Raising a lower bound one three-body moment at a time: one C–O σ bond and one Ni–C π bond of NiF(CO)⁻ with its C–O bond stretched to 1.95 Å

NiF(CO)⁻, linear at the metal, with its C–O bond stretched from 1.15 to 1.95 Å. Bond lengths in Å: Ni–C 1.76. We keep 4 electrons in 4 atom-centred combinations of RHF/def2-SVP orbitals, and freeze the other 48. They are 1 = sp(C→O), 2 = p(O→C), 3 = dxz(Ni), 4 = px(C).

Let a_p and b_p remove an up and a down electron from orbital p, and E_pq = a_p†a_q + b_p†b_q. Then H = Σ h_pq E_pq + ½ Σ (pq|rs) (E_pq E_rs − δ_qr E_ps) is defined by these rounded integrals, with h_pq = h_qp and (pq|rs) = (qp|rs) = (rs|pq). Any others are set to zero. That can drop small repulsion integrals, apart from their mean field, which we add to h. With that and the rounding, this H is only a model of the active space. Energies are in millihartree.
h11 = −1374, h22 = −890, h33 = −1385, h44 = −1280, h12 = −166, h34 = 44
(11|11) = 639, (11|22) = 344, (11|33) = 290, (11|44) = 532, (22|22) = 826, (22|33) = 158, (22|44) = 279, (33|33) = 931, (33|44) = 296, (44|44) = 575
(12|12) = 8, (13|13) = 4, (14|14) = 37, (24|24) = 2, (34|34) = 4
(11|12) = −5, (11|34) = 11, (22|12) = −26, (22|34) = 8, (33|12) = 4, (33|34) = 23, (44|12) = −8, (44|34) = 7
(13|14) = 2, (14|24) = −3

E₀ is the lowest energy of this finite-basis H for N↑ = 2 up and N↓ = 2 down electrons. Write u_p = a_p†a_p and d_p = b_p†b_p for the occupations. ⟨H⟩ is linear in the moments, the expectation values of normal-ordered products, which make up the reduced density matrices (RDMs). As H is real, we can take the state to be real, so that a product and its adjoint have the same moment. We also average every state over exchanging up and down, so that ⟨d1⟩ = ⟨u1⟩ and so on. Minimizing ⟨H⟩ over all values of the moments that meet a chosen set of necessary conditions is a semidefinite program, and gives a lower bound (the variational 2-RDM method, or bootstrap).

The N-representability conditions that we impose are:
- Sum rules: ⟨(N↑ − 2)X⟩ = ⟨(N↓ − 2)X⟩ = 0, where X is 1, a_p†a_q or b_p†b_q.
- Products of occupations have the moments of some probability distribution over determinants. Any other moment has the box bounds ±0.5.
- The square O†O has ⟨O†O⟩ ≥ 0 for every real combination O of the operators in a chosen basis, so that their moment matrix ⟨A†B⟩ is positive semidefinite. It has a block for each way of changing N↑ and N↓, up to exchanging them: a†a (with b†b and 1), a†b, aa, ba, a†a†, a†b†, a and a†. Complete blocks give the P (pair), Q (hole pair) and G (particle–hole) conditions.

This H is small enough to diagonalize, so we do that first. To make a trial state, we take the main kets of the exact lowest state, and optimize and round their amplitudes. This trial state, which we don't normalize, gives an upper bound. In its kets, pq creates the singlet pair a_p†b_q† + a_q†b_p†, and pp creates a_p†b_p†.
ψ = 50|12 34⟩ + 41|11 34⟩ − 32|12 33⟩ − 31|11 33⟩ + 22|22 34⟩ − 13|22 33⟩ − 8|12 44⟩ − 7|11 44⟩ + 5|14 23⟩ − 4|22 44⟩
Its energy is U ≈ −3347.986. The orbitals hold 1.19, 0.81, 1.18 and 0.82 electrons. By the gap we mean U minus the lower bound, and by a gain or loss a rise or fall of the lower bound.

Let T be a product that moves one or two electrons, and let Π project on a pattern of occupations of some spin orbitals that T leaves alone, its spectators. The Cauchy–Schwarz inequality gives |⟨ΠT⟩| ≤ √(⟨ΠT†T⟩⟨ΠTT†⟩), which is the condition from a 2×2 moment matrix. For T = a1†a2, say, T†T = u2(1 − u1) and TT† = u1(1 − u2). So the right side has the probabilities of the determinants that ΠT acts on and leads to, and our distribution gives both. With one spectator for a T that moves two electrons, or two for a T that moves one, the left sides for all the patterns share a single new three-body moment z: the average of T times the spectators' occupations. Each confines z to an interval, and if the intervals don't meet, the minimizer is ruled out.

We start with an empty basis. We also impose all these inequalities whose left sides have only one- and two-body moments: those with no spectator, and with one for a T that moves one electron, leaving out any whose ΠT vanishes on every determinant. The bound is then −3411.4.

At each step we add one three-body moment with its inequalities. A candidate's conflict is the highest lower end of its intervals minus the lowest upper end, which is never positive in a true state. We work it out for every new moment whose patterns can all occur. Where it is positive, we shortlist the moments with the largest conflicts, the best by a cheap score that uses ψ, and a few at random. We try each candidate by solving again, and keep the best. Those that we show or work through are picked afterwards: the winner, and a random sample of the others. Choices are made before rounding, and ties or very near ties are broken arbitrarily. Gains, losses and computed bounds follow from the rounded gaps, so a very small gain or loss shows as zero. Moments, matrix entries, weights and other diagnostics are each rounded from unrounded values, so they can disagree in the last digits, or show as zero when small. Numbers are computed in floating point unless they are called proved. Proved bounds are rounded outwards, and the windows between them come from the printed numbers. By the minimizer we mean the optimal moments, taken near their analytic centre if they aren't unique.

Step 1. The gap is 63.4. We try 18 candidates, and show 6.
The off-diagonal moments that lower the minimizer's energy most, relative to ψ, are ⟨a1†b4†b1a4⟩ = −0.18 (−0.03 in ψ; coefficient 74 in ⟨H⟩, counting every term with this moment), ⟨a1†b2†b1a2⟩ = −0.35 (0.33 in ψ; coefficient 16 in ⟨H⟩), ⟨a3†a4⟩ = −0.39 (−0.34 in ψ; coefficient 176 in ⟨H⟩) and ⟨a3†b4†b3a4⟩ = −0.37 (0.40 in ψ; coefficient 8 in ⟨H⟩).
The minimizer's likeliest determinants, leaving out mirror images, have these probabilities (and in ψ): u1u3d1d3 0.24 (0.057), u1u3d2d4 0.18 (0.12), u1u4d2d3 0.16 (0.15), u2u3d2d4 0.023 (0.029), u2u4d2d4 0.021 (0.0010), u1u3d1d4 0.0009 (0.10).
Take T = a3†a4 and z = ⟨u1d4T⟩. The minimizer has ⟨T⟩ = −0.387 (−0.34 in ψ; coefficient 176 in ⟨H⟩), ⟨u1T⟩ = −0.264 (−0.21 in ψ; coefficient 36 in ⟨H⟩) and ⟨d4T⟩ = −0.089 (−0.068 in ψ; coefficient 28 in ⟨H⟩).
For u1 = 1 and d4 = 1, |z| ≤ √(0 × 0.18) = 0.000.
For u1 = 1 and d4 = 0, |⟨u1T⟩ − z| ≤ √(0.1639 × 0.241) = 0.199, so −0.463 ≤ z ≤ −0.065.
For u1 = 0 and d4 = 1, |⟨d4T⟩ − z| ≤ √(0.0214 × 0.185) = 0.063, so −0.152 ≤ z ≤ −0.026.
For u1 = 0 and d4 = 0, |⟨T⟩ − ⟨u1T⟩ − ⟨d4T⟩ + z| ≤ √(0.20 × 0) = 0.000, so 0.034 ≤ z ≤ 0.034.
The conflict is 0.099, and adding z gains 9.3.
Other candidates:
T | spectators | conflict | gain
a1†a2 | d1, d3 | 0.093 | 8.4
a3†a4 | u2, d4 | 0.10 | 9.3
a1†b1†b4a3 | d2 | 0.0046 | 0.0
a1†b4†b2a4 | u3 | 0.0046 | 0.0
a2†b4†b2a4 | u3 | 0.16 | 0.6
We keep T = a3†a4 with spectators u1 and d4.

Step 2. The gap is 54.1. We try 16 candidates, and show 10.
(a) Take T = a1†a2 and z = ⟨d2d4T⟩. The minimizer has ⟨T⟩ = 0.432 (0.445 in ψ; coefficient −664 in ⟨H⟩), ⟨d2T⟩ = 0.146 (0.151 in ψ; coefficient −104 in ⟨H⟩) and ⟨d4T⟩ = 0.180 (0.186 in ψ; coefficient −32 in ⟨H⟩).
For d2 = 1 and d4 = 1, |z| ≤ √(0.0293 × 0.106) = 0.056.
For d2 = 1 and d4 = 0, |⟨d2T⟩ − z| ≤ √(0.0328 × 0.237) = 0.088, so 0.058 ≤ z ≤ 0.234.
For d2 = 0 and d4 = 1, |⟨d4T⟩ − z| ≤ √(0.245 × 0.0130) = 0.056, so 0.124 ≤ z ≤ 0.236.
For d2 = 0 and d4 = 0, |⟨T⟩ − ⟨d2T⟩ − ⟨d4T⟩ + z| ≤ √(0.1060 × 0.221) = 0.153, so −0.259 ≤ z ≤ 0.047.
The conflict is 0.077, and adding z gains 10.8.
(b) Take T = a2†b4†b2a4 and z = ⟨u3T⟩. The minimizer has ⟨T⟩ = −0.24 (0.03 in ψ; coefficient 4 in ⟨H⟩).
For u3 = 1, |z| ≤ √(0 × 0.24) = 0.00.
For u3 = 0, |⟨T⟩ − z| ≤ √(0.24 × 0) = 0.00, so −0.24 ≤ z ≤ −0.24.
The conflict is 0.24, and adding z gains 1.0.
Other candidates:
T | spectators | conflict | gain
a1†a2 | u3, d2 | 0.067 | 3.9
a1†a2 | u4, d1 | 0.061 | 2.4
a1†a2 | u4, d2 | 0.067 | 3.9
a1†a2 | d1, d3 | 0.079 | 7.4
a1†a2 | d1, d4 | 0.079 | 7.8
a3†a4 | d2, d3 | 0.068 | 7.8
a1†b3†b1a3 | u4 | 0.22 | 1.7
a1†b4†b1a4 | u3 | 0.11 | 6.9
We keep T = a1†a2 with spectators d2 and d4.

Step 3. The gap is 43.3. We try 17 candidates, and show 7.
Off the diagonal, the energy is lowered most by ⟨a1†b4†b1a4⟩ = −0.18 (−0.03 in ψ; coefficient 74 in ⟨H⟩), ⟨a1†b2†b1a2⟩ = −0.34 (0.33 in ψ; coefficient 16 in ⟨H⟩), ⟨a3†b4†b3a4⟩ = −0.40 (0.40 in ψ; coefficient 8 in ⟨H⟩) and ⟨a1†b1†b2a2⟩ = −0.13 (0.13 in ψ; coefficient 16 in ⟨H⟩).
(a) Take T = a3†a4 and z = ⟨d2d3T⟩. The minimizer has ⟨T⟩ = −0.334 (−0.341 in ψ; coefficient 176 in ⟨H⟩), ⟨d2T⟩ = −0.044 (−0.14 in ψ; coefficient 32 in ⟨H⟩) and ⟨d3T⟩ = −0.269 (−0.274 in ψ; coefficient 92 in ⟨H⟩).
For d2 = 1 and d3 = 1, |z| ≤ √(0.154 × 0.0334) = 0.072.
For d2 = 1 and d3 = 0, |⟨d2T⟩ − z| ≤ √(0.0106 × 0.206) = 0.047, so −0.091 ≤ z ≤ 0.003.
For d2 = 0 and d3 = 1, |⟨d3T⟩ − z| ≤ √(0.251 × 0.1459) = 0.191, so −0.460 ≤ z ≤ −0.078.
For d2 = 0 and d3 = 0, |⟨T⟩ − ⟨d2T⟩ − ⟨d3T⟩ + z| ≤ √(0.000017 × 0.19) = 0.002, so 0.019 ≤ z ≤ 0.023.
The conflict is 0.097, and adding z gains 1.8.
(b) Take T = a1†b3†b1a3 and z = ⟨u2T⟩. The minimizer has ⟨T⟩ = −0.133 (0.03 in ψ; coefficient 8 in ⟨H⟩).
For u2 = 1, |z| ≤ √(0.13 × 0) = 0.000.
For u2 = 0, |⟨T⟩ − z| ≤ √(0.0069 × 0.133) = 0.030, so −0.163 ≤ z ≤ −0.103.
The conflict is 0.103, and adding z gains 0.8.
Other candidates:
T | spectators | conflict | gain
a3†a4 | d2, d4 | 0.061 | 0.7
a1†b3†b1a3 | u4 | 0.10 | 0.8
a1†b3†b1a4 | d4 | 0.015 | 0.1
a1†b4†b1a4 | u2 | 0.18 | 10.8
a2†b4†b2a4 | u1 | 0.13 | 0.5
We keep T = a1†b4†b1a4 with spectator u2.

Step 4. The gap is 32.5. We try 14 candidates, and show 10.
The minimizer's likeliest determinants, leaving out mirror images, have these probabilities (and in ψ): u1u3d2d4 0.15 (0.12), u1u4d2d3 0.14 (0.15), u1u3d1d3 0.11 (0.057), u1u3d1d4 0.073 (0.10), u1u3d2d3 0.038 (0.061), u2u3d2d4 0.031 (0.029), u2u4d2d4 0.0062 (0.0010).
(a) Take T = a1†a2 and z = ⟨u3d1T⟩. The minimizer has ⟨T⟩ = 0.441 (0.445 in ψ; coefficient −664 in ⟨H⟩), ⟨d1T⟩ = 0.292 (0.2942 in ψ; coefficient −20 in ⟨H⟩) and ⟨u3T⟩ = 0.235 (0.265 in ψ; coefficient 16 in ⟨H⟩).
For u3 = 1 and d1 = 1, |z| ≤ √(0.180 × 0.179) = 0.179.
For u3 = 1 and d1 = 0, |⟨u3T⟩ − z| ≤ √(0.0316 × 0.188) = 0.077, so 0.158 ≤ z ≤ 0.312.
For u3 = 0 and d1 = 1, |⟨d1T⟩ − z| ≤ √(0.149 × 0.0786) = 0.108, so 0.184 ≤ z ≤ 0.400.
For u3 = 0 and d1 = 0, |⟨T⟩ − ⟨d1T⟩ − ⟨u3T⟩ + z| ≤ √(0.0424 × 0.142) = 0.078, so 0.008 ≤ z ≤ 0.164.
The conflict is 0.020, and adding z gains 0.8.
(b) Take T = a3†a4 and z = ⟨d1d3T⟩. The minimizer has ⟨T⟩ = −0.340 (−0.3412 in ψ; coefficient 176 in ⟨H⟩), ⟨d1T⟩ = −0.278 (−0.20 in ψ; coefficient 44 in ⟨H⟩) and ⟨d3T⟩ = −0.271 (−0.2736 in ψ; coefficient 92 in ⟨H⟩).
For d1 = 1 and d3 = 1, |z| ≤ √(0.222 × 0.1449) = 0.179.
For d1 = 1 and d3 = 0, |⟨d1T⟩ − z| ≤ √(0.0057 × 0.215) = 0.035, so −0.313 ≤ z ≤ −0.243.
For d1 = 0 and d3 = 1, |⟨d3T⟩ − z| ≤ √(0.178 × 0.0387) = 0.083, so −0.354 ≤ z ≤ −0.188.
For d1 = 0 and d3 = 0, |⟨T⟩ − ⟨d1T⟩ − ⟨d3T⟩ + z| ≤ √(0.0062 × 0.180) = 0.033, so −0.242 ≤ z ≤ −0.176.
The conflict is 0.064, and adding z gains 2.0.
Other candidates:
T | spectators | conflict | gain
a1†a2 | u3, d2 | 0.023 | 0.8
a1†a2 | u4, d1 | 0.020 | 0.8
a1†a2 | u4, d2 | 0.023 | 0.8
a3†a4 | d1, d4 | 0.064 | 0.7
a3†a4 | d2, d3 | 0.073 | 2.0
a1†b3†b1a3 | u2 | 0.11 | 0.8
a2†b4†b2a4 | u1 | 0.11 | 0.4
a2†b4†b2a4 | u3 | 0.11 | 0.4
We keep T = a3†a4 with spectators d1 and d3.

Step 5. The gap is 30.5. We try 13 candidates, and show 6.
Off the diagonal, the energy is lowered most by ⟨a1†b2†b1a2⟩ = −0.33 (0.33 in ψ; coefficient 16 in ⟨H⟩), ⟨a3†b4†b3a4⟩ = −0.39 (0.40 in ψ; coefficient 8 in ⟨H⟩), ⟨a1†b1†b2a2⟩ = −0.13 (0.13 in ψ; coefficient 16 in ⟨H⟩) and ⟨a1†b1†b4a4⟩ = −0.04 (0.00 in ψ; coefficient 74 in ⟨H⟩).
(a) Take T = a1†a2 and z = ⟨u4d1T⟩. The minimizer has ⟨T⟩ = 0.443 (0.4453 in ψ; coefficient −664 in ⟨H⟩), ⟨d1T⟩ = 0.292 (0.2942 in ψ; coefficient −20 in ⟨H⟩) and ⟨u4T⟩ = 0.205 (0.181 in ψ; coefficient −20 in ⟨H⟩).
For u4 = 1 and d1 = 1, |z| ≤ √(0.158 × 0.0796) = 0.112.
For u4 = 1 and d1 = 0, |⟨u4T⟩ − z| ≤ √(0.0401 × 0.132) = 0.073, so 0.132 ≤ z ≤ 0.278.
For u4 = 0 and d1 = 1, |⟨d1T⟩ − z| ≤ √(0.1745 × 0.176) = 0.175, so 0.117 ≤ z ≤ 0.467.
For u4 = 0 and d1 = 0, |⟨T⟩ − ⟨d1T⟩ − ⟨u4T⟩ + z| ≤ √(0.0317 × 0.201) = 0.080, so −0.026 ≤ z ≤ 0.134.
The conflict is 0.020, and adding z gains 1.1.
(b) Take T = a1†a2 and z = ⟨u4d2T⟩. The minimizer has ⟨T⟩ = 0.443 (0.4453 in ψ; coefficient −664 in ⟨H⟩), ⟨u4T⟩ = 0.205 (0.181 in ψ; coefficient −20 in ⟨H⟩) and ⟨d2T⟩ = 0.152 (0.1511 in ψ; coefficient −104 in ⟨H⟩).
For u4 = 1 and d2 = 1, |z| ≤ √(0.0376 × 0.132) = 0.070.
For u4 = 1 and d2 = 0, |⟨u4T⟩ − z| ≤ √(0.161 × 0.0796) = 0.113, so 0.092 ≤ z ≤ 0.318.
For u4 = 0 and d2 = 1, |⟨d2T⟩ − z| ≤ √(0.0317 × 0.201) = 0.080, so 0.072 ≤ z ≤ 0.232.
For u4 = 0 and d2 = 0, |⟨T⟩ − ⟨u4T⟩ − ⟨d2T⟩ + z| ≤ √(0.1745 × 0.176) = 0.175, so −0.261 ≤ z ≤ 0.089.
The conflict is 0.022, and adding z gains 1.1.
Other candidates:
T | spectators | conflict | gain
a1†b1†b4a3 | d3 | 0.049 | 0.4
a1†b1†b4a4 | u2 | 0.020 | 1.3
a1†b3†b1a4 | u2 | 0.00024 | 0.0
a2†b4†b2a4 | u1 | 0.10 | 0.4
We keep T = a1†b1†b4a4 with spectator u2.

Step 6. The gap is 29.18. We try 13 candidates, and show 10.
Take T = a1†a2 and z = ⟨u3d2T⟩. The minimizer has ⟨T⟩ = 0.443 (0.4453 in ψ; coefficient −664 in ⟨H⟩), ⟨u3T⟩ = 0.239 (0.265 in ψ; coefficient 16 in ⟨H⟩) and ⟨d2T⟩ = 0.152 (0.1511 in ψ; coefficient −104 in ⟨H⟩).
For u3 = 1 and d2 = 1, |z| ≤ √(0.0326 × 0.203) = 0.081.
For u3 = 1 and d2 = 0, |⟨u3T⟩ − z| ≤ √(0.174 × 0.174) = 0.174, so 0.065 ≤ z ≤ 0.413.
For u3 = 0 and d2 = 1, |⟨d2T⟩ − z| ≤ √(0.0367 × 0.130) = 0.069, so 0.083 ≤ z ≤ 0.221.
For u3 = 0 and d2 = 0, |⟨T⟩ − ⟨u3T⟩ − ⟨d2T⟩ + z| ≤ √(0.162 × 0.0802) = 0.114, so −0.166 ≤ z ≤ 0.062.
The conflict is 0.021, and adding z gains 1.25.
Other candidates:
T | spectators | conflict | gain
a1†a2 | u3, d1 | 0.020 | 1.17
a1†a2 | u4, d1 | 0.020 | 1.17
a1†a2 | u4, d2 | 0.021 | 1.25
a1†b1†b4a3 | u2 | 0.037 | 0.29
a1†b1†b4a3 | u4 | 0.037 | 0.29
a1†b3†b1a3 | u2 | 0.10 | 0.76
a1†b4†b2a4 | u2 | 0.031 | 0.36
a2†b4†b2a4 | u1 | 0.10 | 0.39
a2†b4†b2a4 | u3 | 0.10 | 0.39
We keep T = a1†a2 with spectators u3 and d2.

Step 7. The gap is 27.93. We try 14 candidates, and show 10.
Off the diagonal, the energy is lowered most by ⟨a1†b2†b1a2⟩ = −0.33 (0.33 in ψ; coefficient 16 in ⟨H⟩), ⟨a3†b4†b3a4⟩ = −0.40 (0.40 in ψ; coefficient 8 in ⟨H⟩), ⟨a1†b1†b2a2⟩ = −0.13 (0.13 in ψ; coefficient 16 in ⟨H⟩) and ⟨a1†b3†b1a3⟩ = −0.14 (0.03 in ψ; coefficient 8 in ⟨H⟩).
The minimizer's likeliest determinants, leaving out mirror images, have these probabilities (and in ψ): u1u3d2d4 0.14 (0.12), u1u4d2d3 0.14 (0.15), u1u3d1d4 0.085 (0.10), u1u3d1d3 0.084 (0.057), u1u3d2d3 0.050 (0.061), u2u3d2d4 0.035 (0.029), u1u4d2d4 0.0047 (0.0038).
(a) Take T = a1†b1†b4a3 and z = ⟨u4T⟩. The minimizer has ⟨T⟩ = −0.055 (0.00 in ψ; coefficient 8 in ⟨H⟩).
For u4 = 1, |z| ≤ √(0.00057 × 0.085) = 0.007.
For u4 = 0, |⟨T⟩ − z| ≤ √(0.035 × 0.0000086) = 0.001, so −0.056 ≤ z ≤ −0.054.
The conflict is 0.047, and adding z gains 0.37.
(b) Take T = a1†b4†b2a4 and z = ⟨d1T⟩. The minimizer has ⟨T⟩ = 0.056 (0.01 in ψ; coefficient −12 in ⟨H⟩).
For d1 = 1, |z| ≤ √(0.0019 × 0.085) = 0.013.
For d1 = 0, |⟨T⟩ − z| ≤ √(0.035 × 0.0019) = 0.008, so 0.048 ≤ z ≤ 0.064.
The conflict is 0.035, and adding z gains 0.41.
Other candidates:
T | spectators | conflict | gain
a1†a2 | d2, d3 | 0.0013 | 0.04
a1†b1†b4a3 | d2 | 0.055 | 0.42
a1†b1†b4a3 | d3 | 0.055 | 0.42
a1†b3†b1a3 | u2 | 0.11 | 0.85
a1†b3†b1a3 | u4 | 0.11 | 0.85
a1†b4†b2a4 | u2 | 0.035 | 0.41
a1†b4†b2a4 | d3 | 0.035 | 0.41
a2†b4†b2a4 | u3 | 0.11 | 0.43
We keep T = a1†b3†b1a3 with spectator u2.

Step 8. The gap is 27.08. We try 14 candidates, and show 8.
(a) Take T = a1†b1†b4a3 and z = ⟨d2T⟩. The minimizer has ⟨T⟩ = −0.055 (0.00 in ψ; coefficient 8 in ⟨H⟩).
For d2 = 1, |z| ≤ √(0.035 × 0) = 0.000.
For d2 = 0, |⟨T⟩ − z| ≤ √(0 × 0.086) = 0.000, so −0.055 ≤ z ≤ −0.055.
The conflict is 0.055, and adding z gains 0.43.
(b) Take T = a1†b4†b2a4 and z = ⟨d3T⟩. The minimizer has ⟨T⟩ = 0.057 (0.01 in ψ; coefficient −12 in ⟨H⟩).
For d3 = 1, |z| ≤ √(0.035 × 0.0023) = 0.009.
For d3 = 0, |⟨T⟩ − z| ≤ √(0.0023 × 0.086) = 0.014, so 0.043 ≤ z ≤ 0.071.
The conflict is 0.034, and adding z gains 0.40.
Other candidates:
T | spectators | conflict | gain
a1†b1†b4a3 | u2 | 0.048 | 0.38
a1†b1†b4a3 | d3 | 0.055 | 0.43
a1†b2†b4a4 | u2 | 0.017 | 0.18
a1†b3†b1a4 | d2 | 0.0057 | 0.04
a1†b4†b2a4 | u3 | 0.034 | 0.40
a2†b4†b2a4 | u1 | 0.11 | 0.42
We keep T = a1†b1†b4a3 with spectator d2.

Step 9. The gap is 26.65. We try 12 candidates, and show 6.
Off the diagonal, the energy is lowered most by ⟨a1†b2†b1a2⟩ = −0.33 (0.33 in ψ; coefficient 16 in ⟨H⟩), ⟨a3†b4†b3a4⟩ = −0.40 (0.40 in ψ; coefficient 8 in ⟨H⟩) and ⟨a1†b1†b2a2⟩ = −0.13 (0.13 in ψ; coefficient 16 in ⟨H⟩).
Take T = a2†b4†b2a4 and z = ⟨u1T⟩. The minimizer has ⟨T⟩ = −0.142 (0.03 in ψ; coefficient 4 in ⟨H⟩).
For u1 = 1, |z| ≤ √(0.139 × 0.0023) = 0.018.
For u1 = 0, |⟨T⟩ − z| ≤ √(0.0023 × 0.139) = 0.018, so −0.160 ≤ z ≤ −0.124.
The conflict is 0.106, and adding z gains 0.42.
Other candidates:
T | spectators | conflict | gain
a1†a2 | d2, d3 | 0.0013 | 0.05
a1†b2†b4a4 | u3 | 0.015 | 0.14
a1†b4†b2a4 | u3 | 0.034 | 0.39
a1†b4†b2a4 | d3 | 0.034 | 0.39
a2†b4†b2a4 | u3 | 0.11 | 0.42
We keep T = a2†b4†b2a4 with spectator u1.

Step 10. The gap is 26.23. We try 14 candidates, and show 6.
The minimizer's likeliest determinants, leaving out mirror images, have these probabilities (and in ψ): u1u3d2d4 0.14 (0.12), u1u4d2d3 0.14 (0.15), u1u3d1d4 0.085 (0.10), u1u3d1d3 0.085 (0.057), u1u3d2d3 0.051 (0.061), u2u3d2d4 0.034 (0.029), u1u4d2d4 0.0049 (0.0038).
(a) Take T = a1†a2 and z = ⟨d1d3T⟩. The minimizer has ⟨T⟩ = 0.44407 (0.4453 in ψ; coefficient −664 in ⟨H⟩), ⟨d1T⟩ = 0.29235 (0.2942 in ψ; coefficient −20 in ⟨H⟩) and ⟨d3T⟩ = 0.25931 (0.25909 in ψ; coefficient 16 in ⟨H⟩).
For d1 = 1 and d3 = 1, |z| ≤ √(0.1899 × 0.1696) = 0.17946.
For d1 = 1 and d3 = 0, |⟨d1T⟩ − z| ≤ √(0.1436 × 0.08660) = 0.11152, so 0.18083 ≤ z ≤ 0.40387.
For d1 = 0 and d3 = 1, |⟨d3T⟩ − z| ≤ √(0.03504 × 0.1899) = 0.08157, so 0.17774 ≤ z ≤ 0.34088.
For d1 = 0 and d3 = 0, |⟨T⟩ − ⟨d1T⟩ − ⟨d3T⟩ + z| ≤ √(0.03599 × 0.1436) = 0.07189, so 0.03570 ≤ z ≤ 0.17948.
The conflict is 0.00137, and adding z gains 0.05.
(b) Take T = a1†b4†b2a4 and z = ⟨u2T⟩. The minimizer has ⟨T⟩ = 0.057 (0.01 in ψ; coefficient −12 in ⟨H⟩).
For u2 = 1, |z| ≤ √(0.034 × 0.0025) = 0.009.
For u2 = 0, |⟨T⟩ − z| ≤ √(0.0025 × 0.085) = 0.015, so 0.042 ≤ z ≤ 0.072.
The conflict is 0.033, and adding z gains 0.38.
Other candidates:
T | spectators | conflict | gain
a1†a2 | u4, d1 | 0.0013 | 0.05
a1†b2†b4a4 | u2 | 0.016 | 0.15
a1†b2†b4a4 | u3 | 0.016 | 0.15
a1†b4†b2a4 | u3 | 0.033 | 0.38
We keep T = a1†b4†b2a4 with spectator u2.

With 10 three-body moments, the bound is −3373.84 and the gap is 25.85. We stop here to keep the program small. This is what each of the earlier moments is now worth:
T | spectators | gain when added | loss if removed now
a3†a4 | u1, d4 | 9.3 | 0.31
a1†a2 | d2, d4 | 10.8 | 2.23
a1†b4†b1a4 | u2 | 10.8 | 8.9
a3†a4 | d1, d3 | 2.0 | 2.48
a1†b1†b4a4 | u2 | 1.3 | 1.56
a1†a2 | u3, d2 | 1.25 | 1.47
a1†b3†b1a3 | u2 | 0.85 | 0.83
a1†b1†b4a3 | d2 | 0.43 | 0.42
a2†b4†b2a4 | u1 | 0.42 | 0.41
Adding all the 230 other such moments whose patterns can all occur would leave a gap of 25.59.
For comparison, complete P, Q and G conditions with our distribution over determinants but none of these inequalities would leave a gap of 2.783. Adding the T1 and T2 conditions as well, ⟨O†O + OO†⟩ ≥ 0 for every cubic O, would leave 0.205.

The sum-of-squares certificate for the conditions that we chose, rounded to rational numbers and verified in exact arithmetic, proves E₀ ≥ −3373.84.

With the trial state, we have proved −3373.84 ≤ E₀ ≤ −3347.98, a window of 25.86. Our earlier diagonalization gave E₀ ≈ −3348.18, so the lower bound is off by 25.66 and the upper by 0.20.